A one-dimensional cluster A₂B with contact forces

The real line holds two bosons A of mass 4 and one particle B of mass 1. H = Σpᵢ²/2mᵢ + Σgᵢⱼδ(xᵢ − xⱼ) over three pairs (ħ = 1), where g(AA) = −4 and g(AB) = −1. Is A₂B stable, and where is the bottom E of its spectrum?

Decimal bounds, including those on the margin of stability, are rounded outwards (lower ones down, upper ones up). Percentages come from the printed bounds.

A pair of reduced mass μ has the cusp exp(−κ|x|), with κ = −μg: κ(AA) = 4 × 2 = 8 and κ(AB) = 1 × 4/5 = 4/5. So A₂ is bound at −½ × 8 × 4 = −16 and AB is bound at −½ × 4/5 × 1 = −2/5.

Hall–Post: the internal kinetic energy is the sum of the pairs' relative ones with weights (mᵢ + mⱼ)/9, and each weight divides that pair's energy. That gives E ≥ −16/(8/9) − 2 × (2/5)/(5/9) = −486/25 = −19.4400.

Barta: E is at least the least Hψ/ψ of any positive ψ. The product ψ of the three cusps cancels every δ, and decays in each gap at the rate a = Σκ of the pairs spanning it. With vᵢ = −∂ᵢ ln ψ/mᵢ, the two orderings up to reflection have
ordering | a | v | Hψ/ψ = −Σ½mv² | probability
AAB | 44/5, 8/5 | −11/5, 9/5, 8/5 | −242/25 − 162/25 − 32/25 = −436/25 | 11/12
ABA | 44/5, 44/5 | −11/5, 0, 11/5 | −242/25 − 242/25 = −484/25 | 1/12
The least value, in ABA, proves E ≥ −484/25 = −19.3600. The probabilities go as 1/Πa, halved for ABA with no separate mirror image, and averaging gives E ≤ −88/5 = −17.6000.

The v need not be a gradient. Squaring ∂ᵢ + mᵢvᵢ proves E ≥ −max Σ½mv² whenever the separation speeds of two neighbours, before and after their exchange, add up to at least −2g: 8 for AA and 2 for AB. The optimum rounds to this, with v reversed and negated in mirror images.
ordering | v | Σ½mv²
AAB | −2.21, 1.79, 1.69 | 17.60445
ABA | −2.1, 0, 2.1 | 17.64
In AAB, for instance, AA has 2 × 4 = 8 and AB has −0.1 + 2.1 = 2 with ABA. Hence E ≥ −17.64.

For an upper bound, let the rate in a gap depend freely on the two groups that it separates: a = 8.8 for A–AB and 1.7 for B–A₂.
ordering | probability | v | Σ½mv² | contacts Σga
AAB | 0.9119 | −2.2, 1.775, 1.7 | 17.43 | −35.2 − 1.7 = −36.9
ABA | 0.0881 | −2.2, 0, 2.2 | 19.36 | −8.8 − 8.8 = −17.6
The unrounded entries give E ≤ −17.6034, and sums of 3, 8 and 24 such functions, with identical particles told apart and then symmetrized, give −17.6044, −17.6048 and −17.6049 (0.45 s).

Against E ≤ −17.6049, relative gaps are 10% for Hall–Post, 10% for Barta and 0.016% for the unrounded v, whose bound is −17.6077 (6 ms). Uncertified, the optimum's multipliers (and the trial state) give probability 0.909 (0.911) to AAB and 0.091 (0.089) to ABA, while ⟨δ⟩ is 8.04 (8.04) for AA and 1.54 (1.53) for AB.

Thresholds are −16 for B + A₂ and −2/5 for A + AB. So A₂B is stable, by at least 1.6049 and at most 1.6077, against B + A₂.